Enclosing the natural occupation numbers of triplet NaAs

NaAs has a bond of 2.74 Å, with z pointing from Na to As. Ĥ is the Coulomb Hamiltonian of 6 electrons (38 more are frozen) in 9 orbitals: 10σ² 11σ² 5π² of Hartree–Fock (ROHF) in cc-pVTZ, and the 5 virtual combinations with the largest summed exchange integrals with them. Its rounded integrals define a finite-basis problem, not the continuum one. Energies are in mEh, with totals counted from E(ROHF) = −2396.100 Eh. The spin-averaged Fock levels are 10σ −622 (88% on As), 11σ −238 (87% on As), 5π −91 (96% on As), 12σ 828, 6π 856 and 2δ 897. Percentages are uncertified weights of orbitals on atoms and, below, of vectors in excitations i → a of the ROHF determinant (only the largest are listed).

ψ is the lowest of 852 ³A₂ states (in C₂v), and n₁ ≥ … ≥ n₉ are the eigenvalues of its spin-summed one-electron density matrix. Given sharp floors L under its energy and β under the next level, bound them from the energies E and occupations of trial states φ: configuration interaction truncated by excitation rank. Bounds are rounded outwards. Widths are taken from the printed bounds; other table entries, intermediate steps and diagnostics use unrounded values.

As an exception, sums of occupations come from their rounded bounds. The margin (±) from Weyl's inequality is rounded up.

The second ³A₂ level (64% 11σ → 12σ), rounded down, is β = 659. A verified Cholesky factorization of Ĥ − β plus a rank-one term proves that only ψ lies below it (this step needs the whole matrix, and is not timed below). A converged Temple bound gives L ≈ −48.83745. By Eckart, the angle between φ and ψ has sin²θ ≤ (E − L)/(β − L). Half of any orbital's occupation is a probability, sin²α, and no measurement separates two states by more than their angle, so α moves by at most θ. By min–max this holds for each n_k.

CISD lies 1.0223 above L, so θ ≤ arcsin √(1.0223/707.837) ≈ 0.03802. Its n₅ = 0.00956 has α = 0.0692, so ψ's lies between 2 sin²(0.0692 − θ) and 2 sin²(0.0692 + θ), in [0.001, 0.023]. Its n₂ = 1.9779 has α = 1.4655, so ψ's lies between 2 sin²(1.4655 − θ) and 2 sin²(1.4655 + θ), in [1.959, 1.991]. Weyl's inequality with the trace distance gives only n₅ = 0.0096 ± 0.0761, which does not even prove it positive. The last column divides by the uncertified true n₅ = 0.0102.
φ | dimension | ms to find φ | E − L | θ ≤ | true θ (uncertified) | n₂ of φ | of ψ | n₅ of φ | of ψ | width/n₅
ROHF | 1 | <0.1 | 48.8 | 0.266 | 0.18 | 2 | [1.862, 2] | 0 | [0, 0.138] | 14
CIS | 15 | 0.3 | 38.0 | 0.234 | 0.15 | 1.9909 | [1.823, 2] | 0.0055 | [0, 0.160] | 16
CISD | 108 | 1 | 1.02 | 0.0381 | 0.019 | 1.9779 | [1.959, 1.991] | 0.0096 | [0.001, 0.023] | 2.2
CISDT | 398 | 13 | 0.244 | 0.0186 | 0.0087 | 1.9769 | [1.968, 1.985] | 0.0100 | [0.005, 0.016] | 1.1
CISDTQ | 720 | 62 | 0.00240 | 0.00185 | 0.00074 | 1.9766 | [1.9758, 1.9774] | 0.0102 | [0.0096, 0.0107] | 0.11
CISDTQ5 | 840 | 100 | 0.000131 | 0.000430 | 0.00015 | 1.9766 | [1.97641, 1.97679] | 0.0102 | [0.01004, 0.01029] | 0.025

With CISDTQ5's θ ≤ 0.000430:
occupation | φ's natural orbital | in φ | α | in ψ
n₁ | 74% 11σ | 1.98292 | 1.47825 | [1.98276, 1.98308]
n₂ | 74% 10σ | 1.97660 | 1.46242 | [1.97641, 1.97679]
n₃, n₄ | 100% 5π | 0.99834 | 0.78457 | [0.9974, 0.9992]
n₅ | 100% 12σ | 0.01016 | 0.07135 | [0.01004, 0.01029]
n₆, n₇ | 100% 6π | 0.00880 | 0.06636 | [0.00868, 0.00891]
n₈, n₉ | 100% 2δ | 0.00802 | 0.06338 | [0.00791, 0.00814]

The weak occupations, from n₅ on, add up to [0.0432, 0.0444], while 6 less the others gives [0.0417, 0.0461]. Between 0.02 and 1.98, a common rule for choosing active orbitals, lie n₂ to n₄, and provably no others. Lowering L by 0.1 would widen n₅ to [0.0070, 0.0139], by 1 to [0.002, 0.024] and by 10 to [0, 0.072].

Varying Na–As, with new orbitals, CISDTQ5 gives:
Na–As | E − L | β − L | θ ≤ | n₂ of φ | of ψ | n₅ of φ | of ψ
2.40 Å | 0.000136 | 727 | 0.000434 | 1.9776 (10σ) | [1.97736, 1.97774] | 0.0094 (12σ) | [0.00925, 0.00949]
2.74 Å | 0.000131 | 708 | 0.000430 | 1.9766 (10σ) | [1.97641, 1.97679] | 0.0102 (12σ) | [0.01004, 0.01029]
3.20 Å | 0.000121 | 674 | 0.000423 | 1.9758 (10σ) | [1.97564, 1.97602] | 0.0111 (12σ) | [0.01097, 0.01123]
3.70 Å | 0.000113 | 640 | 0.000420 | 1.9755 (10σ) | [1.97527, 1.97565] | 0.0119 (12σ) | [0.01175, 0.01202]
4.40 Å | 0.000108 | 600 | 0.000424 | 1.9752 (10σ) | [1.97505, 1.97543] | 0.0127 (12σ) | [0.01261, 0.01289]

So n₅ rises at each step from 2.40 Å to 4.40 Å.